Two-electron density-matrix bounds for CrMo, (12e, 12o)

The bond length is set to 1.82 Å. H is the Coulomb Hamiltonian of 12 electrons in the 12 natural orbitals of a ¹A₁ CASSCF/def2-SVP (core potential on Mo) solution, with 13 inner orbitals (7 a₁, 3 b₁, 3 b₂) kept full. This finite model is defined by its integrals in double precision, and its lower bounds say nothing about the continuum.

Orbitals (C2v labels; main atomic weights):
1 (a₁): σ; Mo 5s 51%, Cr 4s 48%
2 (b₁), 3 (b₂): π; Mo 4d 51%, Cr 3d 48%
4 (a₁): σ; Cr 3d 50%, Mo 4d 48%
5 (a₁), 6 (a₂): δ; Mo 4d 51%, Cr 3d 49%
7 (a₁), 8 (a₂): δ*; Cr 3d 51%, Mo 4d 48%
9 (a₁): σ*; Mo 4d 49%, Cr 3d 47%
10 (b₁), 11 (b₂): π*; Cr 3d 50%, Mo 4d 46%
12 (a₁): σ*; Cr 4s 49%, Mo 5s 46%

The determinant Φ with occupations |222222000000⟩ lies at −1110.1286 hartree. E is H's lowest singlet eigenvalue, in millihartree (mEh) from there, and −E will be called the correlation energy. How closely does each positivity condition bound E, and what does it forbid?

Energy bounds are rounded outwards (lower ones down, upper ones up). The gaps and percentages that follow come from the printed numbers, and are rounded down where marked ≥.

⟨H⟩ is linear in the one- and two-electron density matrices (the moments), so its minimum under conditions that every state obeys is a lower bound, here certified in interval arithmetic. The minimizing moments are called the optimum. With annihilators a, occupations n = a†a and their total N, ⟨B†B⟩ ≥ 0 for any linear combination B of monomials aa (D), a†a† (Q) or a†a (G). For aaa (T1) or a†aa (T2), the three-electron terms cancel in ⟨B†B + BB†⟩ ≥ 0. The moments are spin-invariant, and obey the sum rules ⟨X(N − 12)⟩ = ⟨XS_z⟩ = 0 for X = 1 or a†a. So the 12 electrons form 21 singlet and 45 triplet pairs, as do the 12 holes. The 1,482 distinct moments fill blocks of these sizes.
operators | A₁ | A₂ | B₁ | B₂
D, Q, spin 0 | 30 | 16 | 16 | 16
D, Q, spin 1 | 18 | 16 | 16 | 16
G, spin 0 | 48 | 32 | 32 | 32
G, spin 1 | 48 | 32 | 32 | 32
T1, spin 1/2 | 158 | 138 | 138 | 138
T1, spin 3/2 | 46 | 58 | 58 | 58
T2, spin 1/2 | 480 | 416 | 416 | 416
T2, spin 3/2 | 204 | 196 | 196 | 196

H couples Φ by V = 189 mEh to a function with occupations |222202200000⟩ that lies Δ = 201 above it, so those two alone reach about Δ/2 − √(V² + Δ²/4) = −114. Full CI (57,168 ¹A₁ functions) gives a state Ψ with the leading weights |222222000000⟩ 0.533, |222202200000⟩ 0.049, |222220020000⟩ 0.049, |222211110000⟩ 0.043, |222112101000⟩ 0.015, |222121011000⟩ 0.015 and occupations 1.897, 1.850, 1.850, 1.827, 1.658, 1.658, 0.342, 0.342, 0.169, 0.150, 0.150, 0.106. With such a weight, Φ may lie well above the Hartree–Fock determinant, which would make relative gaps look smaller. Another singlet lies only about 110 mEh higher, so an optimum may resemble a mixture of states more than Ψ. Ψ proves E ≤ −593.81 and is numerically exact, so a lower bound's gap to that is its own slack. Among cheaper upper bounds, CISD (199 functions) gives −403, CISDT (1,539 functions) gives −404 and CISDTQ (7,206 functions) gives −534.

In the ladder, Pauli caps each spin orbital at one electron. An eigenvalue is the least value of a condition's mean square over B with coefficients of norm 1, and the last column has those below −10⁻⁵ of the next two conditions, at each optimum.
conditions | E ≥ | gap | gap over −E | seconds | eigenvalues
D | −9557 | 8963.19 | 1509% | 0.9 | Q −5.0, G −21
D+Pauli | −9371 | 8777.19 | 1478% | 0.9 | Q −1.0, G −8.2
DQ | −7832 | 7238.19 | 1219% | 0.9 | G −5.0, T1 −0.50
DG | −657.5 | 63.69 | 11% | 1.1 | Q −0.16, T1 −0.13
DQG | −649.9 | 56.09 | 9.4% | 1.3 | T1 −0.037, T2 −0.053
DQG+T1 | −636.5 | 42.69 | 7.2% | 5.4 | T2 −0.029
DQG+T2 | −605.40 | 11.59 | 2.0% | 39 | T1 −0.00008
DQG+T1+T2 | −605.40 | 11.59 | 2.0% | 42 | –

D alone lets orbital 4 [σ] hold 3.15 electrons, and Pauli closes 2.1% of the D gap.

The D+Pauli optimum violates Q, for example on orbital 4 [σ]. For B = a†₄↑a†₄↓, B†B = (1−n₄↑)(1−n₄↓) = 1 − n₄↑ − n₄↓ + n₄↑n₄↓ has the mean 0.033 in Ψ, but −0.774 in that optimum. In all, Q closes 18% of the D+Pauli gap. Imposing this inequality alone gives E ≥ −9356, or 1.0% of the gain from Q.

The DQ optimum violates G, for example on orbitals 3 [π], 6 [δ], 7 [δ*] and 10 [π*]. Take B₁ = a†₃↑a₇↑ and B₂ = a†₆↓a₁₀↓.
rounded mean of | Ψ | DQ
B₁†B₁ = (1−n₃↑)n₇↑ = n₇↑ − n₃↑n₇↑ | 0.022 | −0.099
B₂†B₂ = (1−n₆↓)n₁₀↓ = n₁₀↓ − n₆↓n₁₀↓ | 0.022 | −0.106
B₁†B₂ = a†₇↑a₃↑a†₆↓a₁₀↓ = −a†₆↓a†₇↑a₁₀↓a₃↑ | −0.002 | −1.545
The last column's −0.106 for B₂ is already impossible, and the cross term makes it worse. For B = B₁ + B₂, ⟨B†B⟩ = −0.099 − 0.106 − 2×1.545 = −3.295, against 0.040 in Ψ. In all, G closes 99.2% of the DQ gap. Imposing this 2×2 block alone gives E ≥ −7822, or 0.1% of the gain from G. All of G on these 4 orbitals gives E ≥ −7820, or 0.2% of that gain.

The DG optimum violates Q, for example on orbitals 5, 6 [δ] and 7 [δ*]. Take B₁ = a†₇↑a†₇↓, B₂ = a†₅↑a†₅↓ and B₃ = a†₆↑a†₆↓.
rounded mean of | Ψ | DG
B₁†B₁ = (1−n₇↑)(1−n₇↓) = 1 − n₇↑ − n₇↓ + n₇↑n₇↓ | 0.758 | 0.729
B₂†B₂ = (1−n₅↑)(1−n₅↓) = 1 − n₅↑ − n₅↓ + n₅↑n₅↓ | 0.100 | 0.108
B₃†B₃ = (1−n₆↑)(1−n₆↓) = 1 − n₆↑ − n₆↓ + n₆↑n₆↓ | 0.100 | 0.108
B₁†B₂ = a₇↓a₇↑a†₅↑a†₅↓ = a†₅↑a†₅↓a₇↓a₇↑ | −0.263 | −0.280
B₁†B₃ = a₇↓a₇↑a†₆↑a†₆↓ = a†₆↑a†₆↓a₇↓a₇↑ | −0.015 | 0.013
B₂†B₃ = a₅↓a₅↑a†₆↑a†₆↓ = a†₆↑a†₆↓a₅↓a₅↑ | 0.009 | −0.065
For B = B₁ + 3B₂ + B₃, the last column gives ⟨B†B⟩ = 0.729 + 9×0.108 + 0.108 − 6×0.280 + 2×0.013 − 6×0.065 = −0.235, against 0.204 in Ψ. In all, Q closes 12% of the DG gap. Imposing this 3×3 block alone gains next to nothing. All of Q on these 3 orbitals gains next to nothing.

The DQG optimum violates T1, for example on orbitals 5, 6 [δ] and 7, 8 [δ*]. Take B₁ = a₈↑a₇↑a₆↓ and B₂ = a₇↓a₇↑a₅↑ (braces are anticommutators).
rounded mean of | Ψ | DQG
{B₁†, B₁} = n₆↓n₇↑n₈↑ + (1−n₆↓)(1−n₇↑)(1−n₈↑) = 1 − n₆↓ − n₇↑ − n₈↑ + n₆↓n₇↑ + n₆↓n₈↑ + n₇↑n₈↑ | 0.025 | 0.004
{B₂†, B₂} = n₅↑n₇↑n₇↓ + (1−n₅↑)(1−n₇↑)(1−n₇↓) | 0.004 | 0.000
{B₁†, B₂} = [n₇↑ + (1−n₇↑)]a†₆↓a†₈↑a₇↓a₅↑ = a†₆↓a†₈↑a₇↓a₅↑ | 0.000 | −0.015
In the last column B₂ has a mean square of about zero, which by Cauchy–Schwarz leaves no room for such a cross term. For B = B₁ + B₂, ⟨B†B + BB†⟩ = 0.004 + 0.000 − 2×0.015 = −0.026, against 0.029 in Ψ. In all, T1 closes 24% of the DQG gap. Imposing this 2×2 block alone gains next to nothing. All of T1 on these 4 orbitals gives E ≥ −649.5, or 3.0% of the gain from T1.

The DQG optimum violates T2, for example on orbitals 1 [σ], 5 [δ], 7 [δ*] and 12 [σ*]. Take B₁ = a†₅↓a₁↓a₁↑ and B₂ = a†₇↓a₁₂↓a₁↑.
rounded mean of | Ψ | DQG
{B₁†, B₁} = n₁↑n₁↓(1−n₅↓) + (1−n₁↑)(1−n₁↓)n₅↓ = n₅↓ + n₁↑n₁↓ − n₁↑n₅↓ − n₁↓n₅↓ | 0.173 | 0.213
{B₂†, B₂} = n₁↑(1−n₇↓)n₁₂↓ + (1−n₁↑)n₇↓(1−n₁₂↓) | 0.016 | 0.003
{B₁†, B₂} = [n₁↑ + (1−n₁↑)]a†₁↓a†₇↓a₁₂↓a₅↓ = a†₁↓a†₇↓a₁₂↓a₅↓ | 0.039 | 0.050
In the last column the cross term's size exceeds the Cauchy–Schwarz limit √(0.213×0.003) = 0.025. For B = B₁ − 3B₂, ⟨B†B + BB†⟩ = 0.213 + 9×0.003 − 6×0.050 = −0.060, against 0.083 in Ψ. In all, T2 closes 79% of the DQG gap. Imposing this 2×2 block alone gains next to nothing. All of T2 on these 4 orbitals gives E ≥ −649.7, or 0.4% of the gain from T2.

T2 closes 73% of the DQG+T1 gap. Its eigenvalue −0.029 at that optimum belongs to B = 0.38 n₈↑a₆↑ − 0.28 a†₆↓a₈↓a₈↑ − 0.25 a†₇↑a₈↑a₅↑ + 0.22 n₈↓a₆↑ − 0.19 a†₅↓a₈↑a₇↓ + …

The optima's moments, here and above, are uncertified. In this selection, n with no arrow counts both spins, and S is an orbital's spin.
rounded mean of | Ψ | DQG+T1+T2 | DQG+T1 | DQG | DQ
n₁ | 1.897 | 1.887 | 1.880 | 1.851 | 1.000
n₂, n₃ | 1.850 | 1.835 | 1.819 | 1.821 | 1.000
n₄ | 1.827 | 1.813 | 1.798 | 1.803 | 1.000
n₅, n₆ | 1.658 | 1.640 | 1.648 | 1.608 | 1.000
n₇, n₈ | 0.342 | 0.360 | 0.352 | 0.390 | 1.000
n₉ | 0.169 | 0.182 | 0.188 | 0.192 | 1.000
n₁₀, n₁₁ | 0.150 | 0.166 | 0.180 | 0.177 | 1.000
n₁₂ | 0.106 | 0.116 | 0.135 | 0.163 | 1.000
a†₇↑a†₇↓a₅↓a₅↑ | −0.263 | −0.262 | −0.268 | −0.285 | −0.120
a†₁₂↑a†₁₂↓a₁↓a₁↑ | −0.160 | −0.162 | −0.174 | −0.203 | 0.000
a†₉↑a†₉↓a₄↓a₄↑ | −0.150 | −0.155 | −0.172 | −0.176 | −0.002
S₅·S₆ | −0.042 | −0.046 | −0.047 | −0.063 | 0.000
S₂·S₁₀ | −0.031 | −0.028 | −0.039 | −0.045 | 0.144

So −605.40 ≤ E ≤ −593.81. CISD provably holds at least 403/649.9 ≥ 62.0% of the correlation energy by DQG, and 403/605.40 ≥ 66.5% by DQG+T1+T2.